Partition function of an Ising spin glass on a 3×3 torus

Spins σ = ±1 on sites a to i have H = −ΣJσσ′ over 18 bonds.
J = 1: ab, ac, ag, bc, bh, ci, de, eh
J = −1: ad, be, cf, df, dg, ef, fi, gh, gi, hi
Bound ln Z at kT = 2.

Bounds are rounded outwards (lower ones down, upper ones up), and the gaps between them come from the printed numbers.

As a trial state, keep only the tree ab, ag, ci, de, df, dg, eh, fi. Correlations multiply along it, with t = tanh(1/2) = 0.4621, so the other bonds' J⟨σσ⟩ are: ac via gdfi, −t⁵; ad via g, t²; bc via agdfi, −t⁶; be via agd, t⁴; bh via agde, −t⁵; cf via i, t²; ef via d, t²; gh via de, t³; gi via df, t³; hi via edf, −t⁴. Gibbs–Bogoliubov adds (3t² + 2t³ − 2t⁵ − t⁶)/T to 9 ln 2 + 8 ln cosh(1/2), so ln Z ≥ 7.592. Retuning the tree's correlations gives 7.854, with dg moving most, to −0.83.

If a random tree contains each bond with probability ρ, then H is the mean of tree models with couplings J/ρ, and convexity bounds ln Z from above. With the three trees
ac, be, cf, ci, de, eh, gh, gi
ad, ag, bc, ci, df, ef, fi, gh
ab, be, bh, cf, dg, ef, gi, hi
equally likely, ln Z ≤ 9 ln 2 + 4 ln cosh(3/2) + 4 ln cosh(3/4) ≤ 10.694. Over all 11,664 spanning trees, ρ is the effective resistance: 4/9 on every bond. That gives 10.495.

Any n sites can hold Σρ ≤ n − 1, and within that limit the best ρ evens out |J|/ρ. The densest part is the whole graph, with Σ|J| = 18 for eight tree bonds. So ln Z ≤ 9 ln 2 + 8 ln cosh(9/8) ≤ 10.495, whatever the signs.

Splitting Z by the relative signs of some spins merges them into one, which feels the sum of their fields. Each line bounds one branch's ln Z with its own best ρ, after any constant ΣJσσ′/T among the merged spins.
a = f: field b − 2d − e + g − i; 8 ln 2 + 6 ln cosh(7/6) + ln cosh(1) ≤ 9.3754
a = −f: field b + 2c + e + g + i; 8 ln 2 + 6 ln cosh(7/6) + ln cosh(1) ≤ 9.3754
a = f = h: field 2b − 2d − 2i; 7 ln 2 + 6 ln cosh(1) ≤ 7.455
a = f = −h: field −2d − 2e + 2g; 7 ln 2 + 3 ln cosh(4/3) + 3 ln cosh(2/3) ≤ 7.597
a = −f = h: field 2b + 2c + 2e; 7 ln 2 + 3 ln cosh(4/3) + 3 ln cosh(2/3) ≤ 7.597
a = −f = −h: field 2c + 2g + 2i; 7 ln 2 + 3 ln cosh(4/3) + 3 ln cosh(2/3) ≤ 7.597
a = f = h = b: field c − 2d − e − 2i; 1 + 6 ln 2 + 5 ln cosh(1) ≤ 7.328
a = f = h = −b: field −c − 2d + e − 2i; −1 + 6 ln 2 + 5 ln cosh(1) ≤ 5.328
a = f = −h = b: field c − 2d − 3e + 2g; 6 ln 2 + 3 ln cosh(3/2) + 2 ln cosh(3/4) ≤ 7.242
a = f = −h = −b: field −c − 2d − e + 2g; 6 ln 2 + 2 ln cosh(5/4) + ln cosh(1) + 2 ln cosh(3/4) ≤ 6.381
a = −f = h = b: field 3c + e; 1 + 6 ln 2 + ln cosh(3/2) + 4 ln cosh(5/8) ≤ 6.750
a = −f = h = −b: field c + 3e; −1 + 6 ln 2 + ln cosh(3/2) + 4 ln cosh(5/8) ≤ 4.750
a = −f = −h = b: field 3c − e + 2g + 2i; 6 ln 2 + 3 ln cosh(3/2) + 2 ln cosh(3/4) ≤ 7.242
a = −f = −h = −b: field c + e + 2g + 2i; 6 ln 2 + 2 ln cosh(5/4) + ln cosh(1) + 2 ln cosh(3/4) ≤ 6.381
The table sums Z over these branches and those of further splits, giving each its own retuned tree for the lower bound. The spins are picked greedily for the upper bound, in an untimed search. Gaps are relative to ln Z − 9 ln 2, which by enumeration is 2.134.
spins merged | ln Z ≥ | ln Z ≤ | gap | time
af | 8.066 | 10.069 | 94% | 0.09 s
afh | 8.231 | 8.950 | 34% | 0.1 s
afhb | 8.266 | 8.806 | 25% | 0.2 s
afhbi | 8.322 | 8.482 | 7.5% | 0.3 s
afhbid | 8.372 | 8.373 | 0.047% | 0.04 s

Of six rings of 3 bonds, beh and ghi are frustrated; of nine rings of 4 bonds, abhg, acfd, acig, bcfe, bcih and efih are frustrated. Enumeration gives the levels −10 (×16), −6 (×72), −2 (×160), 2 (×176), … and ln Z = 8.372. Bethe's choice ρ = 1 gives 8.400, which the bounds already show to be too high. At other temperatures, without branching, ln Z is bounded as follows.
T | tree ≥ | exact | reweighted ≤
8 | 6.30 | 6.38 | 6.56
4 | 6.55 | 6.81 | 7.45
1 | 12.13 | 12.85 | 18.79
1/2 | 22.08 | 22.77 | 36.70